Is there a complete gap above band 8 of a rectangular lattice with plane group pg?

An atom in the infinite continuum has H = −∇² + V with

V = 5 sin x sin y − 6 sin x cos y − 6 sin 2x sin y.

The coordinates are the phases bᵢ·r of the cell's reciprocal basis, so ∇² = ∂x² + 2∂y², with energies in units of ħ²b₁²/2m. Reciprocal vectors G = (h, j) have integer entries, and |G|² = h² + 2j². Bound Δ = min E₉(k) − max E₈(k), over the whole Brillouin zone of the primitive cell.

Bounds are rounded outwards (lower ones down, upper ones up), and squared distances are rounded up. Percentages and bounds on Δ come from the printed numbers, unless marked “before rounding” or “by slope”.

Term by term V ≥ −(5×1 + 6×1 + 6×1) = −17, and subdividing the cell proves V ≥ v = −11. Treated as separate oscillators (uncertified), the wells give Δ ≈ 1.7.

well at (in units of π) | per primitive cell | V | curvatures κ | quanta √(2κ) | lowest level
(1.31, 0.65) | 2 | −10.9 | 18.1, 29.5 | 6.02, 7.68 | −4.1

Symmetry and time reversal leave 1/4 of the zone, a quadrilateral with corners Γ = (0, 0), X = (1/2, 0), Y = (0, 1/2) and S = (1/2, 1/2), where |k|² ≤ 3/4. Plane waves up to a cutoff give upper bounds. On the rest H(k) ≥ d(G) = (|G| − |k|max)² − 11. If every d exceeds 3.6, subtracting Σ V|G⟩⟨G|V/(d − 3.6) over them (Schur) gives a lower matrix, whose levels below 3.6 are lower bounds at every k. Where a coarse search puts the edges, the two matrices give:

G² up to | waves | least d | E₈ at (2/5, 0) | E₉ at X
4 | 11 | (√6 − 0.866)² − 11 ≈ −8.5 | ≤ 4.30, no lower bound | ≤ 5.39, no lower bound
11 | 27 | (√12 − 0.866)² − 11 ≈ −4.2 | ≤ 2.37, no lower bound | ≤ 3.17, no lower bound
22 | 51 | (√24 − 0.866)² − 11 ≈ 5.3 | [0.73, 1.68] | [2.45, 2.85]
44 | 101 | (√48 − 0.866)² − 11 ≈ 25.8 | [1.5666, 1.5686] | [2.78661, 2.78749]
81 | 183 | (√82 − 0.866)² − 11 ≈ 56.1 | [1.56749, 1.56751] | [2.78696, 2.78698]

With 183 waves, the symmetry points and corners show that Δ ≤ 2.79 − 1.56 = 1.23:

k | levels for V = 0 | lower bands, roughly | E₈ | E₉
Γ | 0, 1 (×2), 2 (×2), 3 (×4) | −4.8, −4.8, −1.3, −1.1, 0.9, 0.9, 1.3 | [1.38, 1.39] | [2.96, 2.97]
X | 1/4 (×2), 9/4 (×6), 17/4 (×4) | −4.8, −4.8, −1.3, −1.1, 0.6, 1.1, 1.5 | [1.55, 1.56] | [2.78, 2.79]
Y | 1/2 (×2), 3/2 (×4), 9/2 (×6) | −4.8, −4.8, −1.2, −1.2, 0.7, 0.7, 1.6 | [1.56, 1.57] | [3.06, 3.07]
S | 3/4 (×4), 11/4 (×4), 19/4 (×4) | −4.8, −4.8, −1.2, −1.2, 0.9, 0.9, 1.3 | [1.26, 1.27] | [3.45, 3.46]

In between, use that H(k) − |k|² is affine in k. Cut the domain into six cells and freeze the eight lowest states of each centre. Their top Ritz value is at least E₈ and convex in k, so the corners prove E₈ ≤ 1.84:

corners | top Ritz value there
Γ, (0, 1/4), (1/4, 1/4) | 1.55, 1.52, 1.75
Γ, X, (1/4, 1/4) | 1.59, 1.82, 1.71
(0, 1/4), Y, (1/4, 1/4) | 1.56, 1.78, 1.63
(1/4, 1/4), Y, S | 1.70, 1.84, 1.45
(1/4, 1/4), X, (1/2, 1/4) | 1.64, 1.74, 1.51
(1/4, 1/4), (1/2, 1/4), S | 1.74, 1.48, 1.38

For E₉, cut the domain afresh, and in each cell add to the lower matrix a large multiple of the projector on the centre's eight lowest states. That has rank eight, so the least eigenvalue μ is still at most E₉. For any point c, μ − |k − c|² is concave in k, so its least value at the corners bounds the whole cell. With rounded entries this gives E₉ ≥ 2.63:

corners | μ there | c | squared distance to c | least difference
Γ, (0, 1/4), (1/4, 1/4) | 2.85, 3.01, 2.81 | (0.15, 0.15) | 0.07, 0.05, 0.03 | 2.78
Γ, X, (1/4, 1/4) | 2.88, 2.63, 2.84 | X | 0.25, 0, 0.19 | 2.63
(0, 1/4), Y, (1/4, 1/4) | 3.00, 2.88, 2.92 | (0.1, 0.4) | 0.06, 0.03, 0.07 | 2.85
(1/4, 1/4), Y, S | 2.86, 2.81, 3.29 | (0.09, 0.41) | 0.08, 0.03, 0.19 | 2.78
(1/4, 1/4), X, (1/2, 1/4) | 2.91, 2.64, 2.94 | X | 0.19, 0, 0.13 | 2.64
(1/4, 1/4), (1/2, 1/4), S | 2.82, 2.96, 3.34 | (1/4, 1/4) | 0, 0.07, 0.19 | 2.82

Conversely, E₈ ≥ 1.5678477 at about (0.385, 0), found by the bisection below, and E₉ ≤ 2.7869702 at X, so Δ ≤ 1.2191225. The slack is the distance to that, as a share of its size. Now bisect the worst cell repeatedly, each half keeping its parent's bound if that is better. Here the corner values and distances aren't rounded. For comparison, the last column uses only that √(E + 11) has slope at most 1 in k, with at least as many cells.

cells | max E₈ ≤ | min E₉ ≥ | Δ ≥ | slack | time | Δ ≥, by slope
2 + 2 | 2.12 | 2.49 | 0.37 | 70% | 78 ms | −5.95
6 + 6 | 1.84 | 2.63 | 0.79 | 35% | 0.3 s | −2.68
24 + 24 | 1.629 | 2.786 | 1.157 | 5.1% | 1.1 s | −0.69
100 + 100 | 1.5722 | 2.7869 | 1.2147 | 0.36% | 6.8 s | 0.33
400 + 100 | 1.5678537 | 2.7869667 | 1.2191130 | 0.00078% | 14 s | 0.85

So 1.2191130 ≤ Δ ≤ 1.2191225, and the gap is complete. Before rounding, the cutoff's uncertainty in the two levels behind the upper bound makes up 96% of this interval. Discarding the cells whose bounds rule them out puts the minimum within 0.0034 of X, up to symmetry. The oscillator estimate is about 1.4 times the gap.

The same proof at other depths gives:

V scaled by | max E₈ | min E₉ | Δ
0.25 | [4.08, 4.09] | [3.02, 3.03] | [−1.07, −1.05]
0.5 | [3.37, 3.38] | [3.19, 3.20] | [−0.19, −0.17]
0.75 | [2.52, 2.53] | [3.05, 3.06] | [0.52, 0.54]
1 | [1.5678477, 1.5678537] | [2.7869667, 2.7869702] | [1.2191130, 1.2191225]

The gap opens between 0.5 and 0.75 times this depth.